Ising model on the rhombohedral lattice of chains: how to share the energy among clusters

The infinite rhombohedral lattice of chains consists of the integer points (x, y, z) with x − y ≡ z mod 3, with metric R² = 10x² + 10xy + 10y² + z². Each site has a spin σ = ±1, and H = Σ J σᵢσⱼ − Σ h σᵢ, counting each pair once, with couplings labelled by symmetry class.

class | R² | example | pairs per site
1 | 9 | (0,0,0) to (0,0,3) | 1
2 | 11 | (0,0,0) to (1,0,1) | 3
3 | 14 | (0,0,0) to (0,1,2) | 3
4 | 26 | (0,0,0) to (1,0,4) | 3

Bound the ground-state energy per site, E₀, for (J₁, J₂, J₃, J₄, h) = (−5, 4, 3, −1, 15), (4, −2, 1, 1, 2) and (5, 5, 1, 3, 16).

With spatial averages M = ⟨σ⟩ and C = ⟨σᵢσⱼ⟩, the energy per site is E = J₁C₁ + 3J₂C₂ + 3J₃C₃ + 3J₄C₄ − hM. If a cluster's energy ε averages to E over its symmetry images, then E₀ ≥ min ε. Equal shares divide each coefficient by the number of such terms in the cluster. Optimized shares, from a linear program, move weight between terms that are congruent under the lattice's symmetries. Consistent marginals also allow differences of congruent products that are not in H, which average to zero too. Every bound is checked exactly on all states. The clusters need not be nested, and a site's letter also stands for its value.

sites | cluster | terms in M, C₁, C₂, C₃, C₄ | states up to symmetry
6 | a (0,0,−3), b (0,0,0), c (0,−1,1), d (1,0,1), e (−1,1,1), f (0,0,3) | 6, 2, 3, 3, 3 | 32
9 | a (1,0,−2), b (2,−1,0), c (0,0,0), d (1,1,0), e (1,0,1), f (1,−1,2), g (2,0,2), k (0,1,2), l (1,0,4) | 9, 2, 6, 12, 6 | 92
10 | a (1,0,−2), b (0,1,−1), c (0,0,0), d (1,1,0), e (1,0,1), f (0,1,2), g (0,0,3), k (1,1,3), l (1,0,4), m (0,1,5) | 10, 6, 11, 10, 6 | 336
13 | a (1,−1,−1), b (2,0,−1), c (0,1,−1), d (2,−1,0), e (0,0,0), f (1,1,0), g (1,0,1), k (1,−1,2), l (2,0,2), m (0,1,2), o (2,−1,3), p (0,0,3), r (1,1,3) | 13, 6, 18, 12, 6 | 860

The 6-site cluster can be checked by hand. The table below lists its states up to symmetry, with their sums of the terms in M, C₁, C₂, C₃, C₄, and their energies.
For (−5, 4, 3, −1, 15), equal shares for (M, C₁, C₂, C₃, C₄) are (−5/2, −5/2, 4, 3, −1), which gives ε₁ ≥ −29. Adding 3bf − 3ab, which averages to 0, gives ε₁′ ≥ −23.
For (4, −2, 1, 1, 2), equal shares are (−1/3, 2, −2, 1, 1), which gives ε₂ ≥ −50/3. Adding −(1/3)f + (1/3)b, which averages to 0, gives ε₂′ ≥ −16.
For (5, 5, 1, 3, 16), equal shares are (−8/3, 5/2, 5, 1, 3), which gives ε₃ ≥ −79/3. Adding −(13/6)bf + (13/6)ab, which averages to 0, gives ε₃′ ≥ −22.

abcdef | sums of its terms | 2ε₁ | ε₁′ | 3ε₂ | 3ε₂′ | 6ε₃ | 3ε₃′
++++++ | 6, 2, 3, 3, 3 | −4 | −2 | 6 | 6 | 96 | 48
+++++− | 4, 0, 3, −3, 3 | −20 | −16 | −22 | −20 | 62 | 44
++++−+ | 4, 2, 1, 1, 1 | −18 | −9 | 8 | 8 | 20 | 10
++++−− | 2, 0, 1, −1, 1 | −10 | −11 | −8 | −6 | 10 | 18
+++−−+ | 2, 2, −1, −1, −1 | −32 | −16 | 10 | 10 | −56 | −28
+++−−− | 0, 0, −1, 1, −1 | 0 | −6 | 6 | 8 | −42 | −8
++−−−+ | 0, 2, −3, −3, −3 | −46 | −23 | 12 | 12 | −132 | −66
++−−−− | −2, 0, −3, 3, −3 | 10 | −1 | 20 | 22 | −94 | −34
+−++++ | 4, −2, −3, 3, 3 | −22 | −11 | 20 | 18 | −112 | −56
+−+++− | 2, 0, −3, −3, 3 | −58 | −23 | 16 | 16 | −86 | −56
+−++−+ | 2, −2, −1, 1, 1 | −4 | −2 | −2 | −4 | −68 | −34
+−++−− | 0, 0, −1, −1, 1 | −16 | −2 | 6 | 6 | −18 | −22
+−+−−+ | 0, −2, 1, −1, −1 | 14 | 7 | −24 | −26 | −24 | −12
+−+−−− | −2, 0, 1, 1, −1 | 26 | 19 | −4 | −4 | 50 | 12
+−−−−+ | −2, −2, 3, −3, −3 | 32 | 16 | −46 | −48 | 20 | 10
+−−−−− | −4, 0, 3, 3, −3 | 68 | 40 | −14 | −14 | 118 | 46
−+++++ | 4, 0, 3, 3, −3 | 28 | 20 | −22 | −22 | −10 | −18
−++++− | 2, −2, 3, −3, −3 | 12 | 6 | −50 | −48 | −44 | −22
−+++−+ | 2, 0, 1, 1, −1 | 6 | 9 | −8 | −8 | −14 | −20
−+++−− | 0, −2, 1, −1, −1 | 14 | 7 | −24 | −22 | −24 | −12
−++−−+ | 0, 0, −1, −1, 1 | −16 | −2 | 6 | 6 | −18 | −22
−++−−− | −2, −2, −1, 1, 1 | 16 | 8 | 2 | 4 | −4 | −2
−+−−−+ | −2, 0, −3, −3, 3 | −38 | −13 | 20 | 20 | −22 | −24
−+−−−− | −4, −2, −3, 3, 3 | 18 | 9 | 28 | 30 | 16 | 8
−−++++ | 2, 0, −3, 3, −3 | −10 | −11 | 16 | 14 | −158 | −66
−−+++− | 0, 2, −3, −3, −3 | −46 | −23 | 12 | 12 | −132 | −66
−−++−+ | 0, 0, −1, 1, −1 | 0 | −6 | 6 | 4 | −42 | −8
−−++−− | −2, 2, −1, −1, −1 | −12 | −6 | 14 | 14 | 8 | 4
−−+−−+ | −2, 0, 1, −1, 1 | 10 | −1 | −4 | −6 | 74 | 50
−−+−−− | −4, 2, 1, 1, 1 | 22 | 11 | 16 | 16 | 148 | 74
−−−−−+ | −4, 0, 3, −3, 3 | 20 | 4 | −14 | −16 | 190 | 108
−−−−−− | −6, 2, 3, 3, 3 | 56 | 28 | 18 | 18 | 288 | 144

For (−5, 4, 3, −1, 15), take σ = −1 only where z ≡ 0 mod 3 (3-site cell). Its moments (M, C₁, C₂, C₃, C₄) are (1/3, 1, −1/3, −1/3, −1/3), so E₀ ≤ −16. The table gives a lowest state of each cluster under equal shares, and its lower bounds. Gaps, in brackets, are relative to the ordering energy (a uniformly random configuration’s energy minus this one’s), 16. Consistent marginals gain nothing over optimized shares on these clusters.

sites | lowest state | equal | optimized
6 | +−+++− | −29 (81%) | −23 (44%)
9 | −+++−+++− | −19 (19%) | −16
10 | ++−−++−−++ | −982/55 (12%) | −16
13 | ++++++−−−−+++ | −231/13 (11%) | −16

So E₀ = −16. On 6 sites equal shares pick +−+++−, which, averaged over the cluster's symmetries, gives ⟨ab⟩ = −1 but ⟨bf⟩ = 1, although these are congruent.

For (4, −2, 1, 1, 2), take σ = −1 only where z ≡ 0, 1, 2 mod 7 (7-site cell). Its moments are (1/7, −5/7, 3/7, −1/7, −5/7), so E₀ ≤ −58/7. Gaps, in brackets, are relative to the ordering energy, 58/7. Consistent marginals gain nothing over optimized shares on these clusters.

sites | lowest state | equal | optimized
6 | −++++− | −50/3 (101%) | −16 (93%)
9 | −+++++++− | −127/9 (70%) | −58/7
10 | +−−−−++++− | −524/55 (15%) | −58/7
13 | +++++++−−−−−− | −329/26 (53%) | −58/7

So E₀ = −58/7. On 6 sites equal shares pick −++++−, which gives ⟨b⟩ = 1 but ⟨f⟩ = −1.

For (5, 5, 1, 3, 16), take σ = −1 only where z ≡ 0, 2 mod 5 (5-site cell). Its moments are (1/5, 1/5, −3/5, 1/5, −3/5), so E₀ ≤ −16. Gaps, in brackets, are relative to the ordering energy, 16. Consistent marginals gain nothing over optimized shares on these clusters.

sites | lowest state | equal | optimized
6 | −−++++ | −79/3 (65%) | −22 (38%)
9 | −+++−+++− | −73/3 (52%) | −16
10 | +−++−−++−+ | −3664/165 (39%) | −16
13 | ++++++−+++−−− | −485/26 (17%) | −16

So E₀ = −16.

The linear programs for the two largest clusters took 0.2 s on 10 sites and 0.4 s on 13 sites.